Half molecule, half atom: a lower bound for masses 1, 1 and 2 and charges −1, −1 and 1

In the 3D continuum (ħ = 1), three particles with masses 1, 1 and 2 and charges −1, −1 and 1 have
H = p₁²/2 + p₂²/2 + p₃²/4 + 1/r₁₂ − 1/r₁₃ − 1/r₂₃.
E is the bottom of the spectrum at zero total momentum, with no exchange symmetry imposed.

Final and intermediate bounds are rounded outwards (lower ones down, upper ones up), with their coefficients and those of P rounded in the safe direction. Gaps come from the printed bounds.

1. The split. H is the sum of a molecule with 1 and 2 fixed and an atom with 3 fixed, so E is at least the sum of their lowest energies:
H′ = p₃²/4 + 0.34(1.05/r₁₂ − 1/r₁₃ − 1/r₂₃),
H″ = p₁²/2 + p₂²/2 + 0.643/r₁₂ − 0.66/r₁₃ − 0.66/r₂₃.
By scaling, H′ is at least 2·0.34² times the least value of ε + 1.05/R, where ε is the lowest level of h = −∇²/2 − 1/r₁ − 1/r₂ with centres R apart.

2. The molecule at a few distances. Put ξ = (r₁ + r₂)/R, η = (r₂ − r₁)/R, x = η² and ψ = (ξ + c)^σ·e^(−pξ)P(x), with σ = 2R/(2p) − 1. Then hψ/ψ + 2p²/R² = (GP/P − f)/(2r₁r₂), where y = 1/(ξ + c),
f = σ[2pc + σ + 1 − 2(p(c² − 1) + cσ)y + (σ − 1)(c² − 1)y²] and GP = (1 − x)(p²P − 2P′ − 4xP″) + 4xP′.
By Barta's inequality, P > 0 and GP ≥ P·max f prove that h is at least −2p²/R². P comes from the power series, and a polynomial is nonnegative on [0, 1] if its coefficients' running sums are.
R = 1.1, p = 0.928: σ = 2.2/1.856 − 1 ≈ 0.18534, and c = 0.92 gives f ≤ 0.5362 − 0.0103y + 0.0232y² ≤ 0.5372 for 0 < y ≤ 1/1.92. P = 1 + 0.16x has GP − 0.5372P = 0.003984 + 0.15065344x − 0.13778944x² ≥ 0. So R²ε ≥ −1.722368.
R = 1.7, p = 1.31: σ = 3.4/2.62 − 1 ≈ 0.29771, and c = 0.9 gives f ≤ 1.089 − 0.011y + 0.040y² ≤ 1.095 for 0 < y ≤ 1/1.9. P = 1 + 0.3105x + 0.0283x² has GP − 1.095P = 0.0001 + 0.00015155x + 0.05072808x² − 0.04856563x³ ≥ 0. So R²ε ≥ −3.4322.
R = 2.9, p = 1.99: σ = 5.8/3.98 − 1 ≈ 0.45729, and c = 0.9 gives f ≤ 2.305 − 0.030y + 0.048y² ≤ 2.305 for 0 < y ≤ 1/1.9. P = 1 + 0.82x + 0.19x² has GP − 2.305P = 0.0151 + 0.037082x + 0.867187x² − 0.752419x³ ≥ 0. So R²ε ≥ −7.9202.
R = 4.7, p = 2.88: σ = 9.4/5.76 − 1 ≈ 0.63194, and c = 0.9 gives f ≤ 4.308 − 0.027y + 0.045y² ≤ 4.308 for 0 < y ≤ 1/1.9. P = 1 + 1.99x + 0.96x² + 0.21x³ has GP − 4.308P = 0.0064 + 0.058536x + 0.221088x² + 1.69452x³ − 1.741824x⁴ ≥ 0. So R²ε ≥ −16.5888.
R = 8.9, p = 4.94: σ = 17.8/9.88 − 1 ≈ 0.80162, and c = 0.92 gives f ≤ 8.731 + 0.035y + 0.025y² ≤ 8.757 for 0 < y ≤ 1/1.92. P = 1 + 7.823x + 12.07x² + 7.981x³ + 2.956x⁴ + 0.714x⁵ has GP − 8.757P = 0.0006 + 0.0977518x − 0.0849008x² − 0.0099374x³ + 0.058218x⁴ + 17.5746308x⁵ − 17.4241704x⁶ ≥ 0. So R²ε ≥ −48.8072.

3. Between them. R²ε is concave, since in units of R the operator R²h is linear in R. So it lies above its chords, and for U = ε + 1.05/R:
R ≤ 0.75: the united atom gives R²ε ≥ −2R², and U ≥ −0.6.
0.75 to 1.1: R²ε ≥ 0.155 − 1.707R, so U ≥ 0.155/R² − 0.657/R ≥ −0.601, with the minimum at R = 0.75.
1.1 to 1.7: R²ε ≥ 1.412 − 2.850R, so U ≥ 1.412/R² − 1.8/R ≥ −0.574, with the minimum at R ≈ 1.57.
1.7 to 2.9: R²ε ≥ 2.925 − 3.74R, so U ≥ 2.925/R² − 2.69/R ≥ −0.619, with the minimum at R ≈ 2.17.
2.9 to 4.7: R²ε ≥ 6.046 − 4.816R, so U ≥ 6.046/R² − 3.766/R ≥ −0.587, with the minimum at R ≈ 3.21.
4.7 to 8.9: R²ε ≥ 19.469 − 7.672R, so U ≥ 19.469/R² − 6.622/R ≥ −0.564, with the minimum at R ≈ 5.88.
R ≥ 8.9: ε rises with R (Lieb and Simon), so U ≥ −48.8072/8.9² ≥ −0.617.
So H′ ≥ −2·0.34²·0.619 ≥ −0.1432.

4. The atom. Without 0.643/r₁₂ the ground state is exp(−0.66r₁₃ − 0.66r₂₃), at −0.2178 − 0.2178 = −0.4356, and the next level is 0.16335 higher. The bare ground state has ⟨r₁₂⟩ = 35/(16·0.66) = 875/264, so by Cauchy–Schwarz 0.643/r₁₂ is at least 0.643/(875/264) times its projector. That lifts this one state and leaves the next level where it is.
H″ ≥ −0.4356 + min(0.643/(875/264), 0.16335) ≥ −0.2723. Together, E ≥ −0.1432 − 0.2723 = −0.4155.

5. Bazley's bound on the whole of H. With p₃² dropped, the bare state exp(−r₁₃ − r₂₃) has ⟨r₁₂⟩ = 35/16, and the same projection gives E ≥ −1 + min(1/(35/16), 3/8) = −0.625.

6. A trial state. Any state's mean energy bounds E from above. Put r₁₂ = x + y, r₁₃ = x + z, r₂₃ = y + z, with volume r₁₂r₁₃r₂₃ dx dy dz. For the weight exp(−αx − βy − γz), let Π = αβγ. In units of 1/Π³, the overlap (the integral of 1) is 2(α + β + γ)(αβ + αγ + βγ) − 4Π, and the integral of 1/r₁₂ is 2α²β² + (α + β + γ)Π. By parts, ψ = e^(−F) has ⟨p²⟩ = ⟨∇²F⟩/2. Between two exponentials with exponents a, b and a′, b′ at a particle, its p² gives (a + b)(a′ + b′) − (ab′ + a′b)(1 − cos θ), with θ the angle there, and the integral of 1 − cos θ₁ is 4α²(β + γ). Take ψ = φ + χ, with φ = exp(r₁₂ − 11r₁₃ − 4r₂₃) and χ = exp(r₁₂ − 4r₁₃ − 11r₂₃).
φ² has (α, β, γ) = (20, 6, 30), Π = 3600 and overlap 2·56·900 − 4·3600 = 86400. 1/r₁₂ gives 2·120² + 201600 = 230400, 1/r₁₃ gives 2·600² + 201600 = 921600 and 1/r₂₃ gives 2·180² + 201600 = 266400.
Then p₁² gives −230400 + 11·921600 = 9907200, p₂² gives −230400 + 4·266400 = 835200 and p₃² gives 11·921600 + 4·266400 = 11203200. The kinetic energy is (1/2)·9907200 + (1/2)·835200 + (1/4)·11203200 = 8172000 and the net attraction is −230400 + 921600 + 266400 = 957600.
φχ has (α, β, γ) = (13, 13, 30), Π = 5070 and overlap 2·56·949 − 4·5070 = 86008. 1/r₁₂ gives 2·169² + 283920 = 341042, 1/r₁₃ gives 2·390² + 283920 = 588120 and 1/r₂₃ gives 2·390² + 283920 = 588120. The three 1 − cos θ give 29068, 29068 and 93600.
Then p₁² gives 30·86008 + 15·29068 = 3016260, p₂² gives 30·86008 + 15·29068 = 3016260 and p₃² gives 225·86008 − 137·93600 = 6528600. The kinetic energy is (1/2)·3016260 + (1/2)·3016260 + (1/4)·6528600 = 4648410 and the net attraction is −341042 + 588120 + 588120 = 835198.
χ² mirrors φ², so φχ counts with the relative weight (120/169)³ ≈ 0.3580005. The sums are about 117191 for the norm, 9836130 for the kinetic energy and 1256600 for the attraction.
Multiplying the exponents by λ gives ⟨H⟩ ≤ 83.933λ² − 10.722λ. At λ ≈ 0.06387, E ≤ −10.722²/(4·83.933) ≤ −0.3424.

Result: −0.4155 ≤ E ≤ −0.3424. Relative to the trial state's total binding, 0.3424, the gaps are 21.3% (molecule plus atom) and 82.5% (Bazley). A large basis gives −0.3484 (uncertified), 0.0671 above the lower bound and 0.006 below the upper.

Second case. Three particles with masses 1, 1 and 2 and charges −1, −1 and 5/4 have
H = p₁²/2 + p₂²/2 + p₃²/4 + 1/r₁₂ − 5/(4r₁₃) − 5/(4r₂₃).

1. The split.
H′ = p₃²/4 + 0.4(1/r₁₂ − 1/r₁₃ − 1/r₂₃),
H″ = p₁²/2 + p₂²/2 + 0.6/r₁₂ − 0.85/r₁₃ − 0.85/r₂₃.
By scaling, H′ is at least 2·0.4² times the least value of ε + 1/R, where ε is the lowest level of h = −∇²/2 − 1/r₁ − 1/r₂ with centres R apart.

2. The molecule at a few distances.
R = 1.1, p = 0.928: σ = 2.2/1.856 − 1 ≈ 0.18534, and c = 0.92 gives f ≤ 0.5362 − 0.0103y + 0.0232y² ≤ 0.5372 for 0 < y ≤ 1/1.92. P = 1 + 0.16x has GP − 0.5372P = 0.003984 + 0.15065344x − 0.13778944x² ≥ 0. So R²ε ≥ −1.722368.
R = 2, p = 1.49: σ = 4/2.98 − 1 ≈ 0.34228, and c = 0.9 gives f ≤ 1.378 − 0.017y + 0.043y² ≤ 1.381 for 0 < y ≤ 1/1.9. P = 1 + 0.41x + 0.05x² has GP − 1.381P = 0.0191 − 0.016069x + 0.131714x² − 0.111005x³ ≥ 0. So R²ε ≥ −4.4402.
R = 4.6, p = 2.83: σ = 9.2/5.66 − 1 ≈ 0.62544, and c = 0.9 gives f ≤ 4.203 − 0.031y + 0.045y² ≤ 4.203 for 0 < y ≤ 1/1.9. P = 1 + 1.9x + 0.88x² + 0.19x³ has GP − 4.203P = 0.0059 + 0.06231x + 0.032282x² + 1.655289x³ − 1.521691x⁴ ≥ 0. So R²ε ≥ −16.0178.
R = 9.2, p = 5.1: σ = 18.4/10.2 − 1 ≈ 0.80392, and c = 0.925 gives f ≤ 9.036 − 0.011y + 0.023y² ≤ 9.037 for 0 < y ≤ 1/1.925. P = 1 + 8.48x + 14x² + 9.92x³ + 3.94x⁴ + 1.03x⁵ has GP − 9.037P = 0.013 + 0.80104x − 0.5428x² + 0.23216x³ − 0.16558x⁴ + 28.30279x⁵ − 26.7903x⁶ ≥ 0. So R²ε ≥ −52.02.

3. Between them. R²ε is concave, since in units of R the operator R²h is linear in R. So it lies above its chords, and for U = ε + 1/R:
R ≤ 0.73: the united atom gives R²ε ≥ −2R², and U ≥ −0.631.
0.73 to 1.1: R²ε ≥ 0.229 − 1.775R, so U ≥ 0.229/R² − 0.775/R ≥ −0.632, with the minimum at R = 0.73.
1.1 to 2: R²ε ≥ 1.599 − 3.020R, so U ≥ 1.599/R² − 2.02/R ≥ −0.638, with the minimum at R ≈ 1.58.
2 to 4.6: R²ε ≥ 4.465 − 4.453R, so U ≥ 4.465/R² − 3.453/R ≥ −0.668, with the minimum at R ≈ 2.59.
4.6 to 9.2: R²ε ≥ 19.986 − 7.827R, so U ≥ 19.986/R² − 6.827/R ≥ −0.584, with the minimum at R ≈ 5.85.
R ≥ 9.2: ε rises with R (Lieb and Simon), so U ≥ −52.02/9.2² ≥ −0.615.
So H′ ≥ −2·0.4²·0.668 ≥ −0.2138.

4. The atom. Without 0.6/r₁₂ the ground state is exp(−0.85r₁₃ − 0.85r₂₃), at −0.36125 − 0.36125 = −0.7225, and the next level is 0.2709375 higher. The bare ground state has ⟨r₁₂⟩ = 35/(16·0.85) = 175/68, so by Cauchy–Schwarz 0.6/r₁₂ is at least 0.6/(175/68) times its projector.
H″ ≥ −0.7225 + min(0.6/(175/68), 0.2709375) ≥ −0.4894. Together, E ≥ −0.2138 − 0.4894 = −0.7032.

5. Bazley's bound on the whole of H. With p₃² dropped, the bare state exp(−5r₁₃/4 − 5r₂₃/4) has ⟨r₁₂⟩ = 7/4, and the same projection gives E ≥ −25/16 + min(1/(7/4), 75/128) = −111/112 ≥ −0.9911.

6. A trial state. Take ψ = φ + χ, with φ = exp(−5r₁₃ − 2r₂₃) and χ = exp(−2r₁₃ − 5r₂₃).
φ² has (α, β, γ) = (10, 4, 14), Π = 560 and overlap 2·28·236 − 4·560 = 10976. 1/r₁₂ gives 2·40² + 15680 = 18880, 1/r₁₃ gives 2·140² + 15680 = 54880 and 1/r₂₃ gives 2·56² + 15680 = 21952.
Then p₁² gives 5·54880 = 274400, p₂² gives 2·21952 = 43904 and p₃² gives 5·54880 + 2·21952 = 318304. The kinetic energy is (1/2)·274400 + (1/2)·43904 + (1/4)·318304 = 238728 and the net attraction is −18880 + (5/4)·54880 + (5/4)·21952 = 77160.
φχ has (α, β, γ) = (7, 7, 14), Π = 686 and overlap 2·28·245 − 4·686 = 10976. 1/r₁₂ gives 2·49² + 19208 = 24010, 1/r₁₃ gives 2·98² + 19208 = 38416 and 1/r₂₃ gives 2·98² + 19208 = 38416. The three 1 − cos θ give 4116, 4116 and 10976.
Then p₁² gives 10·10976 = 109760, p₂² gives 10·10976 = 109760 and p₃² gives 49·10976 − 29·10976 = 219520. The kinetic energy is (1/2)·109760 + (1/2)·109760 + (1/4)·219520 = 164640 and the net attraction is −24010 + (5/4)·38416 + (5/4)·38416 = 72030.
χ² mirrors φ², so φχ counts with the relative weight (40/49)³ ≈ 0.5439910. The sums are about 16946.8 for the norm, 328291 for the kinetic energy and 116344 for the attraction.
Multiplying the exponents by λ gives ⟨H⟩ ≤ 19.372λ² − 6.8652λ. At λ ≈ 0.1772, E ≤ −6.8652²/(4·19.372) ≤ −0.6082.

Result: −0.7032 ≤ E ≤ −0.6082. Relative to the trial state's total binding, 0.6082, the gaps are 15.6% (molecule plus atom) and 63.0% (Bazley). A large basis gives −0.6168 (uncertified).